Ising model on the fcc lattice, with J₁, J₂, J₃, J₄, J₆ and J₇

The infinite fcc lattice consists of the integer points (x, y, z) with x + y + z even, with metric R² = x² + y² + z². Each site has a spin σ = ±1, and H = Σ J σᵢσⱼ, counting each pair once, with couplings labelled by symmetry class.

class | R² | example | pairs per site
1 | 2 | (0,0,0) to (1,1,0) | 6
2 | 4 | (0,0,0) to (2,0,0) | 3
3 | 6 | (0,0,0) to (2,1,1) | 12
4 | 8 | (0,0,0) to (2,2,0) | 6
6 | 12 | (0,0,0) to (2,2,2) | 4
7 | 14 | (0,0,0) to (3,2,1) | 24

Bound the ground-state energy per site, E₀, for (J₁, J₂, J₃, J₄, J₆, J₇) = (3, −1, 1, −1, −1, 1), (4, −1, 1, 2, 2, −1) and (−6, 2, 2, −1, −1, 1).

With spatial averages C = ⟨σᵢσⱼ⟩, the energy per site is E = 6J₁C₁ + 3J₂C₂ + 12J₃C₃ + 6J₄C₄ + 4J₆C₆ + 24J₇C₇. An inequality that holds in every state of a small cluster can be averaged over all the cluster's symmetry images. That makes it a linear constraint on these moments in any configuration, periodic or not. Below, a, b, c, … are the values on a cluster's sites, in order, and brackets give the classes of their pairs. Each step adds a constraint that the last optimum violates, and minimizes E again. The steps were picked from a wider search, with the final certificate known.

For (3, −1, 1, −1, −1, 1), E = 18C₁ − 3C₂ + 12C₃ − 6C₄ − 4C₆ + 24C₇. Term by term, E ≥ −67 at the moments (C₁, C₂, C₃, C₄, C₆, C₇) = (−1, 1, −1, 1, 1, −1).
On the equilateral triangle a (1,3,0), b (3,0,1), c (0,1,3) [all pairs in class 7], ⟨(a+b+c)²⟩ = 3 + 6C₇ ≥ 1, as the sum is odd, so L₁ = 1 + 3C₇ ≥ 0. It was −2 at the last optimum; now linear programming gives E ≥ −51 at (−1, 1, −1, 1, 1, −1/3).
On the equilateral triangle a (0,0,0), b (1,1,0), c (1,0,1) [all pairs in class 1], (a+b+c)² ≥ 1 gives L₂ = 1 + 3C₁ ≥ 0. It was −2; now E ≥ −39 at (−1/3, 1, −1, 1, 1, −1/3).
On (0,0,0), (2,2,0), (1,0,1) [ac in class 1; bc in 3; ab in 4], (b+c−a)² ≥ 1 gives L₃ = 1 − C₁ + C₃ − C₄ ≥ 0. It was −2/3; now E ≥ −35 at (−1/3, 1, −1, 1/3, 1, −1/3).
On (0,0,0), (1,1,0), (2,2,2) [ab in 1; bc in 3; ac in 6], (b+c−a)² ≥ 1 gives L₄ = 1 − C₁ + C₃ − C₆ ≥ 0. It was −2/3; now E ≥ −97/3 at (−1/3, 1, −1, 1/3, 1/3, −1/3).
On (0,0,0), (2,0,0), (0,1,1) [ac in 1; ab in 2; bc in 3], (b+c−a)² ≥ 1 gives L₅ = 1 − C₁ − C₂ + C₃ ≥ 0. It was −2/3; now E ≥ −31 at (−1/3, 1, −1/3, 1, 1, −1/3).
The certificate is E + 31 = 8L₁ + 10L₂ + 6L₃ + 4L₄ + 2L₅ + (1 − C₂), in which no term is negative. From above, a search of periodic cells suggests σ = −1 only where y ≡ 0 mod 2 (2-site cell, L1₀ order). Per cell 8 of 12, 0 of 6, 16 of 24, 0 of 12, 0 of 8 and 32 of 48 pairs are antiparallel, which matches the optimum, so E₀ = −31.
Relative to the ordering energy (a uniformly random configuration’s energy minus this one’s), 31, the gap went 116%, 65%, 26%, 13%, 4.3%, 0, and dropping one constraint reopens it to 52% (L₁), 65% (L₂), 11% (L₃), 6.5% (L₄) or 4.3% (L₅). For general couplings the multipliers are 8J₇ on L₁, 2J₁ + 4J₃ on L₂, −6J₄ on L₃, −4J₆ on L₄, 12J₃ + 6J₄ + 4J₆ on L₅ and −3J₂ − 12J₃ − 6J₄ − 4J₆ on (1 − C₂). Varying J₆ alone, the proof holds for −3/2 ≤ J₆ ≤ −3/4.

For (4, −1, 1, 2, 2, −1), E = 24C₁ − 3C₂ + 12C₃ + 12C₄ + 8C₆ − 24C₇. With L₁ to L₅, E ≥ −65 at (−1/3, 1/3, −1, −1, −1, 1).
On (0,1,−1), (0,0,0), (3,2,1) [ab in 1; ac, bc in 7], (a+b−c)² ≥ 1 gives L₆ = 1 + C₁ − 2C₇ ≥ 0. It was −4/3; now E ≥ −49 at (−1/3, 1/3, −1, −1, −1, 1/3).
On the sites of L₄, (a+b+c)² ≥ 1 gives L₇ = 1 + C₁ + C₃ + C₆ ≥ 0. It was −4/3; now E ≥ −115/3 at (−1/3, 1/3, −1, −1, 1/3, 1/3).
On (2,0,0), (0,2,0), (0,0,2) [all pairs in class 4], (a+b+c)² ≥ 1 gives L₈ = 1 + 3C₄ ≥ 0. It was −2; now E ≥ −91/3 at (−1/3, 1/3, −1, −1/3, 1/3, 1/3).
On (1,2,−1), (0,0,0), (2,1,1) [all pairs in class 3], (a+b+c)² ≥ 1 gives L₉ = 1 + 3C₃ ≥ 0. It was −2; now E ≥ −89/3 at (−1/3, 1, −1/3, −1/3, −1/3, 1/3).
On (0,0,0), (2,0,0), (0,2,0) [ab, ac in 2; bc in 4], (b+c−a)² ≥ 1 gives L₁₀ = 1 − 2C₂ + C₄ ≥ 0. It was −4/3; now E ≥ −83/3 at (−1/3, 1/3, −1/3, −1/3, −1/3, 1/3).
On a (0,0,0), b (1,1,0), c (2,2,0), d (2,0,2), e (0,2,2) [ab, bc in 1; bd, be in 3; ac, ad, ae, cd, ce, de in 4], ⟨(a+b+c+d+e)²⟩ = 5 + 4C₁ + 4C₃ + 12C₄ ≥ 1, so L₁₁ = 1 + C₁ + C₃ + 3C₄ ≥ 0. It was −2/3; now E ≥ −76/3 at (−1/3, 4/9, −1/3, −1/9, −1/3, 1/3).
On a (0,0,0), b (2,0,0), c (1,1,0), d (0,2,0), e (0,0,2) [ac, bc, cd in 1; ab, ad, ae in 2; ce in 3; bd, be, de in 4], ⟨(b+c+d+e−a)²⟩ = 5 + 2C₁ − 6C₂ + 2C₃ + 6C₄ ≥ 1, so L₁₂ = 2 + C₁ − 3C₂ + C₃ + 3C₄ ≥ 0. It was −1/3; now E ≥ −25 at (−1/3, 1/3, −1/3, −1/9, −1/3, 1/3).
The certificate is E + 25 = 12L₆ + 8L₇ + 3L₁₁ + L₁₂. Take σ = −1 only where 2x + z ≡ 0, 1 mod 4 (4-site cell, chalcopyrite-like order). Per cell 16 of 24, 4 of 12, 16 of 48, 16 of 24, 16 of 16 and 32 of 96 pairs are antiparallel, and the moments are (−1/3, 1/3, 1/3, −1/3, −1, 1/3), so E₀ = −25.
Relative to the ordering energy, 25, the gap went 160%, 96%, 53%, 21%, 19%, 11%, 1.3%, 0, and dropping one constraint reopens it to 64% (L₆), 21% (L₇), 8.0% (L₁₁) or 1.3% (L₁₂). The simpler choice of σ = −1 only where x + y − z ≡ 0 mod 4 (2-site cell, L1₁ order) has moments (0, −1, 0, 1, −1, 0), so the certificate's nonzero terms are L₆ = 1, L₁₁ = 4 and L₁₂ = 8, and it lies 12·1 + 3·4 + 8 = 32 above the lower bound.

For (−6, 2, 2, −1, −1, 1), E = −36C₁ + 6C₂ + 24C₃ − 6C₄ − 4C₆ + 24C₇. With L₁ to L₁₂, E ≥ −164/3 at (1, −1, −1/3, −1/3, −1/3, −1/3).
On a (2,1,−1), b (0,0,0), c (1,1,0), d (0,2,0), e (2,1,1) [ac, bc, cd, ce in 1; ae, bd in 2; ab, ad, be, de in 3], ⟨(a+b−c+d+e)²⟩ = 5 − 8C₁ + 4C₂ + 8C₃ ≥ 1, so L₁₃ = 1 − 2C₁ + C₂ + 2C₃ ≥ 0. It was −8/3; now E ≥ −112/3 at (1, 1/3, 1/3, 1/3, 1/3, −1/3).
On the centred hexagon a (0,1,−1), b (1,2,−1), c (0,0,0), d (1,1,0), e (2,2,0), f (1,0,1), g (2,1,1) [ab, ac, ad, bd, be, cd, cf, de, df, dg, eg, fg in 1; ae, af, bc, bg, cg, ef in 3; ag, bf, ce in 4], ⟨(b+c+d+g−a−e−f)²⟩ = 7 − 12C₁ + 12C₃ − 6C₄ ≥ 1, so L₁₄ = 1 − 2C₁ + 2C₃ − C₄ ≥ 0. It was −2/3; now E ≥ −36 at (1, −1, 1, 1, 1, −1/3).
On a (0,−1,−1), b (0,0,0), c (2,2,0), d (1,0,1), e (2,1,1), add these lines, whose means follow the arrows:
  −(ab + bd + ce + de) → −4C₁
  ad + be + cd → 3C₃
  −bc → −C₄
  −ae → −C₆
  ac → C₇
Over 2⁵ states the least sum is −2, so L₁₅ = 2 − 4C₁ + 3C₃ − C₄ − C₆ + C₇ ≥ 0. It was −4/3; now E ≥ −92/3 at (1, −1, 1, 1, −1/3, −1/3).
On a (1,−1,0), b (0,0,0), c (2,0,0), d (1,1,0), e (−1,0,1) [ab, ac, bd, be, cd in 1; ad, bc in 2; ae, de in 3; ce in a further class 5, with R² = 10], ⟨(a−b−c+d+e)²⟩ = 5 − 10C₁ + 4C₂ + 4C₃ − 2C₅ ≥ 1, so 2 − 5C₁ + 2C₂ + 2C₃ − C₅ ≥ 0. On a (0,0,0), b (3,1,0), c (0,3,1), d (0,0,2), e (3,1,2) [ad, be in 2; ab, ac, cd, de in 5; ae, bc, bd, ce in 7], ⟨(a+b+c+d+e)²⟩ = 5 + 4C₂ + 8C₇ + 8C₅ ≥ 1, so 1 + C₂ + 2C₇ + 2C₅ ≥ 0. Adding these two with weights 2 and 1 cancels C₅ and leaves L₁₆ = 5 − 10C₁ + 5C₂ + 4C₃ + 2C₇ ≥ 0. It was −20/3; now E ≥ −220/9 at (5/9, 1/3, −1/9, −1/3, −5/9, −1/3).
On a (1,0,−1), b (0,1,−1), c (1,−1,0), d (0,0,0), e (2,0,0), f (1,1,0), g (0,−1,1), k (1,0,1), l (2,1,1), m (2,2,2), add:
  −(ad + ae + cd + ce + df + dk + fl + kl) − 2(bd + dg + el + lm) → −16C₁
  de → C₂
  ag + al + bc + bk + cl + fg + fm + km → 8C₃
  bg + em → 2C₄
  −dm → −C₆
  bm + gm → 2C₇
Over 2¹⁰ states the least sum is −8, so L₁₇ = 8 − 16C₁ + C₂ + 8C₃ + 2C₄ − C₆ + 2C₇ ≥ 0. It was −20/9; now E ≥ −215/9 at (5/12, 1/18, −1/9, −1/18, −5/18, −1/3).
The certificate is E + 215/9 = (53/9)L₁ + (13/24)L₁₃ + (11/4)L₁₄ + (15/4)L₁₅ + (25/24)L₁₆ + (1/4)L₁₇. Take σ = −1 only where z ≡ 0, 1, 2 mod 6 (6-site cell). Per cell 8 of 36, 4 of 18, 32 of 72, 16 of 36, 16 of 24 and 96 of 144 pairs are antiparallel, and the moments are (5/9, 5/9, 1/9, 1/9, −1/3, −1/3), so −215/9 ≤ E₀ ≤ −64/3. The gap, (13/24)·(2/3) + (25/24)·2 + (1/4)·(4/9) = 23/9, comes from L₁₃ = 2/3, L₁₆ = 2 and L₁₇ = 4/9. The search did not close it.
Relative to the ordering energy, 64/3, the gap went 156%, 75%, 69%, 44%, 15%, 12%, and dropping one constraint widens it to 67% (L₁), 13% (L₁₃), 19% (L₁₄), 32% (L₁₅), 44% (L₁₆) or 15% (L₁₇). The simpler choice of σ = −1 only where z ≡ 0, 1 mod 4 (4-site cell) has moments (1/3, 1/3, −1/3, −1/3, −1, −1/3), so the certificate's nonzero terms are L₁₅ = 2/3 and L₁₆ = 4/3, and it lies (15/4)·(2/3) + (25/24)·(4/3) = 35/9 above the lower bound.

The searches whose results were kept took 4 s.